Quantum energy of scalar vibrations on the stacked honeycomb lattice at T = 1/2

The infinite stacked honeycomb lattice has sites A and B in each cell (r₁,r₂,r₃). The bonds are A–A(0,0,1), A–B, A–B(−1,0,0), A–B(0,−1,0), B–B(0,0,1) and their translates, where a bare letter means cell 0. Each site has one displacement u, with mass 4 on A and 1 on B. Bonds have energy ½κ(u − u′)², with κ = 1 on every bond. With ħ and Boltzmann's constant 1, bound W, the excess of the quantum over the classical mean energy per mode.

Bounds are rounded outwards (lower ones down, upper ones up), and the gaps between them come from the printed numbers.

W is the mean of g = T(y coth y − 1), y = √x, over the eigenvalues x = ω² of D, the matrix of force constants with each row divided by the mass of its site. As a sum of 2Tx/(x + ν²) over Matsubara frequencies ν, g(x) has derivatives of alternating sign. The absolute entries of D map the site weights (1, 6) to (25/4, 45), at most 15/2 times as much, so x ≤ 15/2.

Site A has two springs to mass 4 and three springs to mass 1, so Dᵢᵢ = 5/4 and (D²)ᵢᵢ = (5/4)² + 2×1/16 + 3×1/4 = 39/16.
Site B has three springs to mass 4 and two springs to mass 1, so Dᵢᵢ = 5 and (D²)ᵢᵢ = 5² + 3×1/4 + 2×1 = 111/4.

For k = 0, 1, …, the moments mₖ = ⟨xᵏ⟩ begin 1, 25/8, 483/32, 10975/128, 266963/512, 6739875/2048, 174306861/8192. The means of (15/2 − x)xᵏ begin 35/8, 267/32, 3515/128, 62287/512, 1269015/2048, 27889389/8192.

A Gauss, Radau or Lobatto rule replaces the spectrum by a few weighted nodes with the same moments up to order K, fixing none, one or both ends of x's range as nodes. The others are the roots of a polynomial that is orthogonal under the weight which vanishes at those ends. The rule integrates a Hermite interpolant of g, whose remainder has one sign, so rules with a node at 0 give lower bounds and the others upper bounds.
K = 1: Lobatto gives (7/12) g(0) + (5/12) g(15/2), so W ≥ 0.367.
   Gauss gives g(25/8), so W ≤ 0.437.
K = 2: Radau gives (341/966) g(0) + (625/966) g(483/100), so W ≥ 0.4052.
   Radau gives 0.78225 g(267/140) + (341/1566) g(15/2) ≈ 0.2219 + 0.1918, so W ≤ 0.4137.
K = 3: Lobatto gives 0.24531 g(0) + 0.60235 g(3.2912) + 0.15234 g(15/2) ≈ 0 + 0.2750 + 0.1342, so W ≥ 0.4092.
   Gauss, from the roots of 2728x² − 19750x + 20543, gives 0.60481 g(1.2591) + 0.395187 g(5.98059) ≈ 0.11740 + 0.29294, so W ≤ 0.4104.
K = 4: Radau, from the roots of 82172x² − 686575x + 1061563, gives 0.1472 g(0) + 0.529129 g(2.04832) + 0.323635 g(6.30702) ≈ 0 + 0.159966 + 0.249956, so W ≥ 0.40992.
   Radau, from the roots of 206944x² − 1241540x + 1068851, gives 0.527734 g(1.04183) + 0.3802685 g(4.95758) + 0.09199782 g(15/2) ≈ 0.085842 + 0.243185 + 0.081032, so W ≤ 0.41006.
K = 5: Lobatto, from the roots of x² − 7.010343x + 8.492141, gives 0.09611 g(0) + 0.5003039 g(1.557330) + 0.332692 g(5.45301) + 0.0708918 g(15/2) ≈ 0 + 0.1181049 + 0.2294475 + 0.0624418, so W ≥ 0.409994.
   Gauss, from the roots of 20006368x³ − 225913200x² + 683815722x − 442436525, gives 0.455962 g(0.886007) + 0.3097420 g(3.749948) + 0.2342957 g(6.656110) ≈ 0.0636622 + 0.1577723 + 0.1885781, so W ≤ 0.410013.

Gaps are relative to the last row's midpoint, W ≈ 0.410.
K | W ≥ | W ≤ | gap/W
6 | 0.4100060 | 0.4100083 | 0.00056%
7 | 0.41000691 | 0.41000722 | 7.6×10⁻⁵%
These rules and 16 exact moments took 0.04 s. The Wigner–Kirkwood series begins 25/48 − 161/960 + 2195/24192 − 266963/4838400 ≈ 0.3887. Over a range of T, K = 7 gives:
T | W ≥ | W ≤
2 | 0.127673 | 0.127674
1 | 0.241916 | 0.241917
1/2 | 0.410006 | 0.410008
1/4 | 0.57681 | 0.57692
1/8 | 0.6892 | 0.6909

Taking diagonal elements on B alone, with moments 1, 5, 111/4, 2615/16, 64261/64, 1628145/256, …, bounds its kinetic energy per coordinate: 0.566439386 ≤ ⟨p²/2m⟩ ≤ 0.566439480, where classically it is 1/4.